Charge transfer with three strictly correlated electrons on 8 sites of a triangular lattice

A finite lattice model has three electrons, at most one per site. Along two unit vectors at 60°, the sites are A (0,0), B (1,0), C (6,0), D (7,0), E (5,1), F (6,1), G (4,2), H (5,2):

  A B         C D
             E F
            G H

The Coulomb pair energy 60/r is rounded to w = 60, 35, 30, 23, 14, 13, 12, 11, 11, 10, 10, 9, 9 at squared distances r² = 1, 3, 4, 7, 19, 21, 25, 28, 31, 36, 39, 43, 49. For 0 ≤ x ≤ 0.6 the mean occupations are ρ = A x, B x, C 0.3, D 0.3, E 0.5, F 0.4, G 0.6 − x, H 0.9 − x. A plan is a mixture of configurations (lists of occupied sites) with these means, and V(x) is the least mean repulsion of any plan.

The pair energies are
   B  C  D  E  F  G  H
A 60 10  9 11  9 11 10
B    12 10 13 11 14 11
C       60 60 60 30 35
D          35 60 23 30
E             60 60 60
F                35 60
G                   60

Lower bounds. For a potential u on the sites, let c be the least of repulsion minus summed u over the 56 configurations. Averaging over a plan gives V(x) ≥ c + Σ u_i ρ_i(x), a line of slope u_A + u_B − u_G − u_H. Each u below is optimal at the stated x, and a configuration that attains c is in brackets.
1. At x = 0, u = (0, 3, 71, 46, 101, 101, 76, 101) has c = 79 − 202 = −123 (AFH) and Σuρ = 262.5 − 174x, so V ≥ 139.5 − 174x.
2. At x = 0.6, u = (22, 25, 7, 0, 25, 25, 0, 18) has c = 80 − 72 = 8 (ABF) and Σuρ = 40.8 + 29x, so V ≥ 48.8 + 29x.
3. Lines 1 and 2 cross at x ≈ 0.45, where u = (0, 3, 59, 52, 77, 77, 52, 70) has c = 55 − 129 = −74 (ACH) and Σuρ = 196.8 − 119x, so V ≥ 122.8 − 119x.
4. Lines 1 and 3 cross at x ≈ 0.30, where u = (0, 4, 70, 45, 96, 78, 71, 78) has c = 80 − 174 = −94 (AEF) and Σuρ = 226.5 − 145x, so V ≥ 132.5 − 145x.
5. Lines 1 and 4 cross at x ≈ 0.24, where u = (0, 4, 70, 45, 96, 94, 71, 94) has c = 80 − 190 = −110 (AEF) and Σuρ = 247.3 − 161x, so V ≥ 137.3 − 161x.
6. Lines 3 and 4 cross at x ≈ 0.37, where u = (0, 4, 70, 52, 89, 78, 64, 71) has c = 80 − 167 = −87 (AEF) and Σuρ = 214.6 − 131x, so V ≥ 127.6 − 131x.
7. Lines 1 and 5 cross at x ≈ 0.17, where u = (0, 4, 70, 45, 100, 98, 75, 98) has c = 80 − 198 = −118 (AEF) and Σuρ = 256.9 − 169x, so V ≥ 138.9 − 169x.
8. Lines 1 and 7 cross at x = 0.12, where u = (0, 3, 70, 45, 100, 99, 75, 99) has c = 80 − 199 = −119 (AEF) and Σuρ = 258.2 − 171x, so V ≥ 139.2 − 171x.

Upper bounds. At both ends, and wherever the highest line changes, a plan attains it:
x = 0: 0.3 CGH + 0.3 DEH + 0.2 FGH + 0.1 EFG + 0.1 EFH costs 0.3·125 + 0.3·125 + 0.2·155 + 0.1·155 + 0.1·180 = 139.5.
Lines 1 and 8, x = 0.3/3 = 0.1: 0.3 CGH + 0.3 DEH + 0.2 EFG + 0.1 AFH + 0.1 BFH costs 0.3·125 + 0.3·125 + 0.2·155 + 0.1·79 + 0.1·82 = 122.1.
Lines 8 and 7, x = 0.3/2 = 0.15: 0.3 CGH + 0.3 DEH + 0.15 BFH + 0.1 AEF + 0.1 EFG + 0.05 AFG costs 0.3·125 + 0.3·125 + 0.15·82 + 0.1·80 + 0.1·155 + 0.05·55 = 113.55.
Lines 7 and 5, x = 1.6/8 = 0.2: 0.3 CGH + 0.3 DEH + 0.1 AEF + 0.1 AFG + 0.1 BEF + 0.1 BFH costs 0.3·125 + 0.3·125 + 0.1·80 + 0.1·55 + 0.1·84 + 0.1·82 = 105.1.
Lines 5 and 4, x = 4.8/16 = 0.3: 0.3 DEH + 0.2 AFG + 0.2 BCH + 0.1 AEF + 0.1 BEF + 0.1 CGH costs 0.3·125 + 0.2·55 + 0.2·58 + 0.1·80 + 0.1·84 + 0.1·125 = 89.
Lines 4 and 6, x = 4.9/14 = 0.35: 0.3 BCH + 0.25 DEH + 0.2 AFG + 0.15 AEF + 0.05 BEF + 0.05 DEG costs 0.3·58 + 0.25·125 + 0.2·55 + 0.15·80 + 0.05·84 + 0.05·118 = 81.75.
Lines 6 and 3, x = 4.8/12 = 0.4: 0.3 BCH + 0.2 AEF + 0.2 AFG + 0.2 DEH + 0.1 BDE costs 0.3·58 + 0.2·80 + 0.2·55 + 0.2·125 + 0.1·58 = 75.2.
Lines 3 and 2, x = 74/148 = 0.5: 0.3 AEF + 0.2 BCH + 0.2 BDE + 0.1 ACH + 0.1 AFG + 0.1 BDH costs 0.3·80 + 0.2·58 + 0.2·58 + 0.1·55 + 0.1·55 + 0.1·51 = 63.3.
x = 0.6: 0.3 BDE + 0.2 ABF + 0.2 ACH + 0.2 AEF + 0.1 BCH costs 0.3·58 + 0.2·80 + 0.2·55 + 0.2·80 + 0.1·58 = 66.2.
Mixing neighbouring plans attains it in between, so V is exact throughout. Its greatest sag below its end-to-end chord is 15.43, and relative to that the largest gap was 51% with 2 lines, 12% with 3, 6.1% with 4, 2.1% with 5, 1.6% with 6 and 0.39% with 7.

At a kink two potentials are optimal, so their difference stops a combination of counts n from fluctuating:
x | slope | in every optimal plan
0.1 | −174 → −171 | n(AB) − n(FH) = −1
0.15 | −171 → −169 | n(B) − n(FH) = −1
0.2 | −169 → −161 | n(ABCD) = 1
0.3 | −161 → −145 | n(FH) = 1
0.35 | −145 → −131 | n(D) − n(EGH) = −1
0.4 | −131 → −119 | n(AD) − 10n(C) − 11n(EG) = −10, and also n(ACD) = 1
0.5 | −119 → 29 | n(AB) = 1
For any bias b between −119 and 29, V(x) − bx is least at x = 0.5.